A particle in a wavy disc with the harmonic 1

A hard wall follows (1.25ρ cos t, ρ sin t), with ρ = 1 + 0.4 cos t. Bound the lowest eigenvalue λ of the continuum −∇² inside.

Bounds, including those on the sums u and v, are rounded outwards (lower ones down, upper ones up). Percentages come from the printed bounds.

The area is 1.35π, so Faber–Krahn gives λ ≥ 4.283. In polar coordinates, these two sums solve −∇²ψ = k²ψ exactly, for k = 2.07 and 2.09:

u = J₀(2.07r) + 0.99 J₁(2.07r) cos θ + 0.46 J₂(2.07r) cos 2θ + 0.31 J₃(2.07r) cos 3θ − 0.16 J₄(2.07r) cos 4θ + 0.48 J₅(2.07r) cos 5θ − 0.89 J₆(2.07r) cos 6θ + J₇(2.07r) cos 7θ
v = J₀(2.09r) + J₁(2.09r) cos θ + 0.46 J₂(2.09r) cos 2θ + 0.32 J₃(2.09r) cos 3θ − 0.16 J₄(2.09r) cos 4θ + 0.48 J₅(2.09r) cos 5θ − 0.86 J₆(2.09r) cos 6θ + 0.95 J₇(2.09r) cos 7θ

Along the part of the wall that symmetry doesn't repeat, with each term rounded to four decimals and left out if that gives zero:

t | r, θ | u on the wall | v on the wall
0° | 1.750, 0.0° | −0.3938 + 0.0852 + 0.2030 + 0.1244 − 0.0357 + 0.0441 − 0.0269 + 0.0083 = 0.0086 | −0.3966 + 0.0715 + 0.2004 + 0.1296 − 0.0366 + 0.0457 − 0.0273 + 0.0084 = −0.0049
15° | 1.712, 12.1° | −0.3857 + 0.1152 + 0.1900 + 0.0980 − 0.0224 + 0.0200 − 0.0072 + 0.0007 = 0.0086 | −0.3896 + 0.1024 + 0.1880 + 0.1022 − 0.0230 + 0.0207 − 0.0073 + 0.0007 = −0.0059
30° | 1.605, 24.8° | −0.3493 + 0.1897 + 0.1421 + 0.0303 + 0.0045 − 0.0176 + 0.0148 − 0.0048 = 0.0097 | −0.3559 + 0.1795 + 0.1413 + 0.0316 + 0.0047 − 0.0183 + 0.0151 − 0.0049 = −0.0069
45° | 1.452, 38.7° | −0.2620 + 0.2604 + 0.0491 − 0.0421 + 0.0192 − 0.0203 + 0.0063 = 0.0106 | −0.2716 + 0.2545 + 0.0491 − 0.0442 + 0.0198 − 0.0211 + 0.0064 = −0.0071
60° | 1.282, 54.2° | −0.1213 + 0.2640 − 0.0674 − 0.0725 + 0.0115 + 0.0002 − 0.0043 + 0.0011 = 0.0113 | −0.1329 + 0.2622 − 0.0678 − 0.0763 + 0.0119 + 0.0002 − 0.0044 + 0.0011 = −0.0060
75° | 1.124, 71.5° | 0.0411 + 0.1682 − 0.1537 − 0.0472 − 0.0025 + 0.0068 − 0.0009 − 0.0004 = 0.0114 | 0.0291 + 0.1685 − 0.1552 − 0.0498 − 0.0026 + 0.0071 − 0.0009 − 0.0004 = −0.0042
90° | 1.000, 90.0° | 0.1837 − 0.1694 − 0.0062 + 0.0013 = 0.0094 | 0.1723 − 0.1714 − 0.0064 + 0.0013 = −0.0042
105° | 0.913, 108.5° | 0.2874 − 0.1828 − 0.1203 + 0.0286 − 0.0012 − 0.0026 − 0.0003 + 0.0001 = 0.0089 | 0.2768 − 0.1845 − 0.1219 + 0.0303 − 0.0013 − 0.0027 − 0.0003 + 0.0001 = −0.0035
120° | 0.854, 125.8° | 0.3582 − 0.3365 − 0.0433 + 0.0279 + 0.0028 − 0.0004 − 0.0001 = 0.0086 | 0.3483 − 0.3401 − 0.0439 + 0.0295 + 0.0029 − 0.0004 − 0.0001 = −0.0038
135° | 0.812, 141.3° | 0.4093 − 0.4457 + 0.0280 + 0.0112 + 0.0026 + 0.0014 + 0.0002 = 0.0070 | 0.4000 − 0.4510 + 0.0284 + 0.0119 + 0.0027 + 0.0015 + 0.0002 = −0.0063
150° | 0.779, 155.2° | 0.4478 − 0.5134 + 0.0776 − 0.0062 + 0.0004 + 0.0007 + 0.0003 = 0.0072 | 0.4389 − 0.5198 + 0.0788 − 0.0066 + 0.0004 + 0.0007 + 0.0003 = −0.0073
165° | 0.758, 167.9° | 0.4733 − 0.5484 + 0.1045 − 0.0172 − 0.0015 − 0.0005 − 0.0001 = 0.0101 | 0.4647 − 0.5556 + 0.1061 − 0.0182 − 0.0015 − 0.0006 − 0.0001 = −0.0052
180° | 0.750, 180.0° | 0.4824 − 0.5591 + 0.1128 − 0.0207 − 0.0021 − 0.0010 − 0.0002 = 0.0121 | 0.4739 − 0.5665 + 0.1145 − 0.0220 − 0.0022 − 0.0011 − 0.0003 = −0.0037

A fine grid with a bound on the second derivative proves u ≥ 0.0067 and v ≤ −0.0032 on the whole wall. As v(0) = 1, a nodal domain of v lies inside, so λ ≤ 2.09² = 4.3681. If u were negative somewhere inside, that nodal domain would have the level 2.07², and so by Faber–Krahn an area of at least 1.349π. For r ≤ 0.05, |Jₘ(x)| ≤ (x/2)ᵐ/m! gives u ≥ J₀(0.1035) − 0.052 > 0. The remaining area 1.3475π is too small. So u is positive, and by Barta λ ≥ 2.07² = 4.2849. Linear programs for the coefficients, which must leave a margin for the gaps in the grid, give:

highest order | lower | upper | gap/upper | time
0 | 1.88 | none found | – | 0.2 s
1 | 3.25 | 5.79 | 44% | 0.3 s
2 | 4.05 | 4.67 | 13% | 0.5 s
4 | 4.320 | 4.357 | 0.85% | 0.5 s
7 | 4.3348 | 4.3418 | 0.16% | 0.6 s
11 | 4.3373 | 4.3392 | 0.044% | 1.0 s
17 | 4.3374 | 4.3391 | 0.039% | 1.6 s

The best lower bound, 4.3374, beats Faber–Krahn by 1.3%.